First hole band in a continuum model of twisted bilayer WS₂ at 3.7°, with a 2 meV bias

Take a moiré period of 4.9 nm and a mass of 0.4 mₑ, rounded so that a wave p = (h, j), in reciprocal vectors 60° apart, costs 209|p|² = 209(h² + hj + j²) meV. Summing over g = (1, 0), (−1, 1), (0, −1), and with illustrative couplings, one valley's holes see −22 Σ cos(g·r + 145°) + 1 in layer 1 and −22 Σ cos(g·r − 145°) − 1 in layer 2. Tunnelling out of layer 2 multiplies by −6 Σ exp(iq·r), over q = (−1/3, −1/3), (2/3, −1/3), (−1/3, 2/3). Bloch vector k has p = k + G + K in layer 1 and k + G − K in layer 2, with K = (1/3, 1/3). G is any reciprocal vector. With bands E₁(k) ≤ E₂(k) ≤ …, bound the first one's width W and the gap Δ = min E₂ − max E₁, and test whether the band is topological.

Bounds not marked as approximate are rounded outwards (lower ones down, upper ones up), scaled squared distances up and margins down. Percentages and bounds on W and Δ come from the printed numbers.

The potential is at least −60.9 and the tunnelling at most 18 in norm, so H ≥ 209|p|² − 78.9. Using that on the waves beyond a cutoff, in the Schur complement, gives a lower matrix to set against Ritz's. At Γ and ±K, combine each wave with its turns by 120°, which takes (1, 0) to (−1, 1), and by 240°, weighted by 1, ωᵐ and ω²ᵐ, with ω = exp(2πi/3). H conserves this rotation index m, and the waves with |p|² ≤ 1/3 give these small matrices:

k | m | layer: diagonal entry | size of coupling | lowest level ≤ | with more waves
Γ | 0 | 1: 209/3 + 1 − 22 cos 145° ≈ 88.69; 2: 209/3 − 1 − 22 cos 145° ≈ 86.69 | 12 | 75.7 | [74.3, 74.4]
Γ | 1 | 1: 209/3 + 1 − 22 cos 265° ≈ 72.584; 2: 209/3 − 1 − 22 cos 265° ≈ 70.584 | 6 | 65.6 | [64.6, 64.7]
Γ | 2 | 1: 209/3 + 1 − 22 cos 25° ≈ 50.73; 2: 209/3 − 1 − 22 cos 25° ≈ 48.73 | 6 | 43.7 | [42.1, 42.2]
K | 0 | 1: 209/3 + 1 − 22 cos 145° ≈ 88.69; 2: −1 | 6√3 | −2.1 | [−5.6, −5.5]
K | 1 | 1: 209/3 + 1 − 22 cos 25° ≈ 50.73 | – | 50.8 | [48.0, 48.1]
K | 2 | 1: 209/3 + 1 − 22 cos 265° ≈ 72.58 | – | 72.6 | [71.4, 71.5]
−K | 0 | 1: 1; 2: 209/3 − 1 − 22 cos 145° ≈ 86.69 | 6√3 | −0.2 | [−3.6, −3.5]
−K | 1 | 2: 209/3 − 1 − 22 cos 25° ≈ 48.73 | – | 48.8 | [46.0, 46.1]
−K | 2 | 2: 209/3 − 1 − 22 cos 265° ≈ 70.58 | – | 70.6 | [69.4, 69.5]

In the whole zone |k| ≤ 1/√3, and one lower matrix serves for all levels below 54 if the omitted waves lie higher:

waves | omitted waves at least | upper − lower for E₁ and E₂ at the corners
24 | 209(√(13/3) − 1/√3)² − 78.9 ≈ 394 | up to about 0.26
42 | 209(√(19/3) − 1/√3)² − 78.9 ≈ 707 | up to about 0.0019

The rotations and a mirror with complex conjugation leave 1/6 of the zone, a triangle with corners Γ = (0, 0), K′ = (2/3, −1/3) and K = (1/3, 1/3) (K′ is equivalent to −K). Cut it into cells, and let μ ≤ E₁ be the lower matrix's least eigenvalue. For any point c, μ − 209|k − c|² is concave in k, so its least value at the corners bounds the whole cell. With rounded entries, four triangles give E₁ ≥ −11.3:

corners | μ there | c | 209 × squared distance to c | least difference
Γ, (1/3, −1/6), (1/6, 1/6) | 42.1, 12.6, 10.7 | (0.24, 0.02) | 13.2, 5.5, 3.4 | 7.1
(1/6, 1/6), (1/3, −1/6), K | 10.7, 12.6, −5.6 | (0.33, 0.17) | 5.7, 23.5, 5.7 | −11.3
(1/3, −1/6), (1/2, 0), K | 12.6, 8.2, −5.6 | (0.33, 0.17) | 23.5, 6.1, 5.7 | −11.3
(1/3, −1/6), K′, (1/2, 0) | 12.6, −3.6, 8.2 | (0.64, −0.28) | 15.1, 0.5, 12.3 | −4.1

From above, freeze each cell's lowest state at its centre. Its energy is convex in k, so the corners prove E₁ ≤ 52.9:

corners | frozen state's energy there
Γ, (1/6, −1/12), (1/6, 1/6) | 51.8, 39.9, 18.3
(1/6, −1/12), (1/3, −1/6), (1/6, 1/6) | 33.6, 19.5, 31.8
(1/6, 1/6), (1/3, −1/6), K | 11.1, 43.1, −3.9
(1/3, −1/6), K′, K | 15.1, 3.2, 52.9

E₂ is bounded from below like E₁, after adding to the lower matrix a large multiple of the projector on the centre's lowest state, which has rank one. Conversely, E₁ ≤ −5.544 at K, E₁ ≥ 42.186 at Γ and E₂ ≤ 16.532 at about (0.505, −0.010), found by the bisection below, so Δ ≤ −25.654 and W ≥ 47.730. The slack is the distance to that, as a share of it. Now bisect the worst cell repeatedly, each half keeping its parent's bound if that is better. Here the corner values and distances aren't rounded.

triangles, at most | min E₁ ≥ | max E₁ ≤ | min E₂ ≥ | W ≤ | slack | time
4 | −11.1 | 52.9 | 12.4 | 64.0 | 34% | 0.1 s
16 | −5.546 | 42.277 | 14.747 | 47.823 | 0.19% | 0.5 s
64 | −5.546 | 42.277 | 16.519 | 47.823 | 0.19% | 1.1 s

So 47.730 ≤ W ≤ 47.823 and −25.758 ≤ Δ ≤ −25.654 meV. The bands overlap in energy, so these bounds don't show that band 1 is separate, or decide its Chern number.

As the bias (half of which is added to layer 1, and half taken from the last layer) varies from its 2 meV, these are the lowest state's m and the least margin by which it lies below the next:

bias | Γ | K | −K
0 | 2, by 9.8 | 0, by 51 | 0, by 51
5 | 2, by 11 | 0, by 56 | 0, by 46
15 | 2, by 17 | 0, by 66 | 0, by 36
40 | 2, by 23 | 0, by 91 | 0, by 12
80 | 2, by 23 | 0, by 130 | 1, by 23

So bands 1 and 2 touch at −K between 40 and 80.